The one-dimensional soft-Coulomb model of He₂

Four electrons on a continuous line repel by w(r) = 1/√(r² + 1), in atomic units. Fixed nuclei of charges 2 and 2 at x = −1.25 and 1.25 attract each with v(x) = −2/√((x + 1.25)² + 1) − 2/√((x − 1.25)² + 1). E is the lowest singlet. Nuclear repulsion is not included.

Bounds, including those on v and orbital energies, are rounded outwards (lower ones down, upper ones up). Gaps come from the printed numbers.

Cutting the line at ±11 with Neumann conditions can only lower E, and v ≥ −0.367 outside. With one, two, three or four electrons out there, their repulsion dropped and the rest bounded as below, the energy is at least −5.328 − 0.367 = −5.695, −4.287 − 2 × 0.367 = −5.021, −2.459 − 3 × 0.367 = −3.560 or −4 × 0.367 = −1.468. So a lower bound for |x| < 11 holds on the whole line, up to −5.695.

At the nuclei, v(1.25) = −2/√7.25 − 2 = −2.743. Inside the cuts, orbitals 1 to 5 have energies of at least −2.459, −2.032, −1.402, −1.005, −0.737. Dropping w gives E ≥ −2 × 2.459 − 2 × 2.032 = −8.982.

A preliminary trial state gives E ≤ −5.85. Bazley's inequality w ≥ P[P(w + c)⁻¹P]⁻¹P − c holds for any projection P and shift c > 0. If P keeps the orbital products with energy under the cutoff −5.85 + 6c, all others stay at or above −5.85, and a finite matrix gives the bound. Projected singly, the pairs in the orbitals (1,1,2,2), even or odd under exchange, would trade means for harmonic means:
pair | number | ⟨w⟩ | 1/⟨1/(w + 0.1)⟩ − 0.1
(1,1) even | 1 | 0.684 | 0.611
(1,2) odd | 3 | 0.592 − 0.151 ≈ 0.441 | 0.403
(1,2) even | 1 | 0.592 + 0.151 ≈ 0.743 | 0.682
(2,2) even | 1 | 0.576 | 0.466
First order is about −8.982 + 0.684 + 3 × 0.441 + 0.743 + 0.576 ≈ −5.656. The cutoff −5.25 keeps 175 singlets and gives −5.871. The best trial state's main configurations in the first eight orbitals have these uncertified weights.
orbitals | energy | in that matrix's lowest state | in the best trial state
(1,1,2,2) | −2 × 2.459 − 2 × 2.032 = −8.982 | 0.7946 | 0.7899
(1,1,2,4) | −2 × 2.459 − 2.032 − 1.005 = −7.955 | 0.1123 | 0.1153
(1,2,2,3) | −2.459 − 2 × 2.032 − 1.402 = −7.925 | 0.0801 | 0.0802
(1,1,3,3) | −2 × 2.459 − 2 × 1.402 = −7.722 | 0.0070 | 0.0074
(1,2,3,4) | −2.459 − 2.032 − 1.402 − 1.005 = −6.898 | 0.0018 | 0.0019
(1,2,2,5) | −2.459 − 2 × 2.032 − 0.737 = −7.260 | 0.0009 | 0.0009
(1,1,4,4) | −2 × 2.459 − 2 × 1.005 = −6.928 | 0.0006 | 0.0007
all others | – | 0.0027 | 0.0037

Rayleigh–Ritz with walls at ±11 gives upper bounds, and gaps are relative to w's effect, 3.12.
c | cutoff | Neumann states | lower | upper | gap | time
0.1 | −5.25 | 175 | −5.871 | −5.858 | 0.42% | 90 ms
0.3 | −4.05 | 557 | −5.8640 | −5.8597 | 0.14% | 0.22 s
0.5 | −2.85 | 1420 | −5.8619 | −5.8601 | 0.058% | 1.2 s
So −5.8619 ≤ E ≤ −5.8601. Removing electrons in turn (the least spin is lowest, by Lieb–Mattis) leaves He₂⁺ in [−5.3262, −5.3249], costing 0.5339 to 0.5370, then He₂²⁺ in [−4.28611, −4.28610], costing 1.03879 to 1.04010, then He₂³⁺ in [−2.45892, −2.45891], costing 1.82718 to 1.82720.

Moving the two nuclei gives:
distance | nuclear repulsion | that plus E
1.5 | 4w(1.5) = 2.2188 | [−4.0875, −4.0824]
2 | 4w(2) = 1.7889 | [−4.2833, −4.2787]
2.5 | 4w(2.5) = 1.48556 | [−4.3764, −4.3745]
3 | 4w(3) = 1.2649 | [−4.4247, −4.4207]
4 | 4w(4) = 0.9701 | [−4.4635, −4.4567]
The total falls at each step outwards.